Quantum bond vibrations in an acyclic C₁₄H₁₆ skeleton

In a Su–Schrieffer–Heeger model without Coulomb terms, 14 π electrons in all, each of spin ½, move on 14 carbon atoms, bonded along 1–2–3–4–5–6–7–8–9–10–11, 3–14, 4–13, 9–12. The one-electron matrix h has −t on each of the 13 bonds, and each t is the coordinate of its own untruncated oscillator, with the potential (t − 1)²/κ and the quantum ω. In units of an unstrained bond's hopping, κ = 0.4 and ω = 0.1. Enclose the ground energy E, counted from the free oscillators' zero-point energy.

Bounds are rounded outwards (lower ones down, upper ones up), and both terms of a bond's energy are rounded so as to lower it. The tables' gaps come from the printed numbers.

At t = 1, det(x + h) = x¹⁴ − 13x¹² + 63x¹⁰ − 142x⁸ + 154x⁶ − 77x⁴ + 16x² − 1. The occupied Hückel levels are −2.131, −1.965, −1.524, −1.133, −0.756, −0.560, −0.327, which before rounding give −16.791. A Lewis structure that doubles 1–2, 3–14, 4–13, 5–6, 7–8, 9–12, 10–11, at t = 1.4, gives E ≤ −7·2.4 = −16.8.

At any geometry the electrons' energy is at least −tr|X|, with X = h − μ, and tr|X| ≤ tr(A + XA⁻¹X)/2 for every matrix A > 0. That is quadratic in the t's, so H lies above a set of softened harmonic oscillators. For μ = 0 and a diagonal A, each atom adds −A/2. A bond gains −ct², with c the mean of 1/A on its two atoms, and its ground energy is −c/(1 − κc) + (ω/2)(√(1 − κc) − 1).
A = 1.8, as in McClelland's bound, gives E ≥ −14·0.9 − 13(0.7143 + 0.006) = −21.9639. Better, take A = 1.3 on the five atoms with one bond, 1.8 on the six atoms with two bonds and 2.2 on the three atoms with three bonds:
two bonds of type 1–2: c = 155/234, 1 − κc = 86/117, energy −0.9012 − 0.0072
three bonds of type 1–3: c = 175/286, 1 − κc = 108/143, energy −0.8102 − 0.0066
three bonds of type 2–2: c = 5/9, 1 − κc = 7/9, energy −0.7143 − 0.006
four bonds of type 2–3: c = 50/99, 1 − κc = 79/99, energy −0.633 − 0.0054
one bond of type 3–3: c = 5/11, 1 − κc = 9/11, energy −0.5556 − 0.0048
So E ≥ −(5·1.3 + 6·1.8 + 3·2.2)/2 − 2·0.9084 − 3·0.8168 − 3·0.7203 − 4·0.6384 − 1·0.5604 = −21.4921.

From above, relaxing the bonds to t = 1 + κp, with p the bond order, moves the levels to −2.61, −2.42, −1.94, −1.49, −1.05, −0.81, −0.51, at an elastic cost of 2.460. From the unrounded levels, that determinant gives E ≤ −19.212, and mixing in states with one phonon and one electron–hole pair gives E ≤ −19.234 (20 ms). The unrounded levels' HOMO–LUMO gap goes from 0.653 to 1.018. The tables give upper minus lower bound relative to the upper bound's gain over Hückel, here 2.443. The choice A = |X|, with μ at the Fermi level, makes the inequality exact at one geometry. At the relaxed one its diagonal is 1.27, 1.69, 1.96, 1.98, 1.56, 1.63, 1.63, 1.56, 2.00, 1.69, 1.28, 1.12, 1.13, 1.17. The first two rows are worked above, and each later bound is a separate certificate with a full matrix A.
A | E ≥ | gap
a number | −21.9639 | 112%
by number of bonds | −21.4921 | 92%
|X| with every t ≈ 1.26 | −19.485 | 10%
|X| at the relaxed geometry | −19.330 | 3.9%
optimized (5 ms) | −19.329 | 3.9%

At the relaxed geometry the comparison potential touches the true one and is convex, so for classical nuclei that geometry is the global minimum (to 10⁻⁶ in energy). The optimized A leaves frequencies of 0.73, 0.74, 0.75, 0.78, 0.80, 0.81, 0.82, 0.85, 0.86, 0.88, 0.89, 0.90, 0.90 times ω. Against the determinant it loses 0.117, 0.79% of that in the potential's minimum and 99.21% in zero-point energy, while the phonon admixture gains 0.022. Uncertified:
bonds | Hückel p | relaxed t | mean t in the lower bound
1–2, 10–11 | 0.91 | 1.37 | 1.37
2–3 | 0.41 | 1.15 | 1.15
3–4 | 0.37 | 1.13 | 1.13
3–14 | 0.83 | 1.35 | 1.34
4–5 | 0.46 | 1.16 | 1.17
4–13 | 0.80 | 1.34 | 1.33
5–6, 7–8 | 0.77 | 1.33 | 1.32
6–7 | 0.52 | 1.19 | 1.19
8–9 | 0.45 | 1.16 | 1.16
9–10 | 0.40 | 1.14 | 1.14
9–12 | 0.79 | 1.34 | 1.33

one change | range of relaxed t | E ≥, relaxed A | E ≥, optimized A | E ≤ | gap
ω = 0.03 | as above | −19.248 | −19.248 | −19.219 | 1.2%
ω = 0.3 | as above | −19.563 | −19.555 | −19.273 | 11%
ω = 0.5 | as above | −19.796 | −19.775 | −19.307 | 19%
ω = 1 | as above | −20.379 | −20.302 | −19.376 | 36%
κ = 0.1 | 1.04 to 1.09 | −17.424 | −17.424 | −17.395 | 4.8%
κ = 0.2 | 1.07 to 1.18 | −18.057 | −18.057 | −18.004 | 4.4%
κ = 0.3 | 1.10 to 1.28 | −18.692 | −18.692 | −18.617 | 4.1%
κ = 1.2 | 1.33 to 2.15 | −24.506 | −24.504 | −24.303 | 2.7%
κ = 1.5 | 1.39 to 2.44 | −26.482 | −26.480 | −26.254 | 2.4%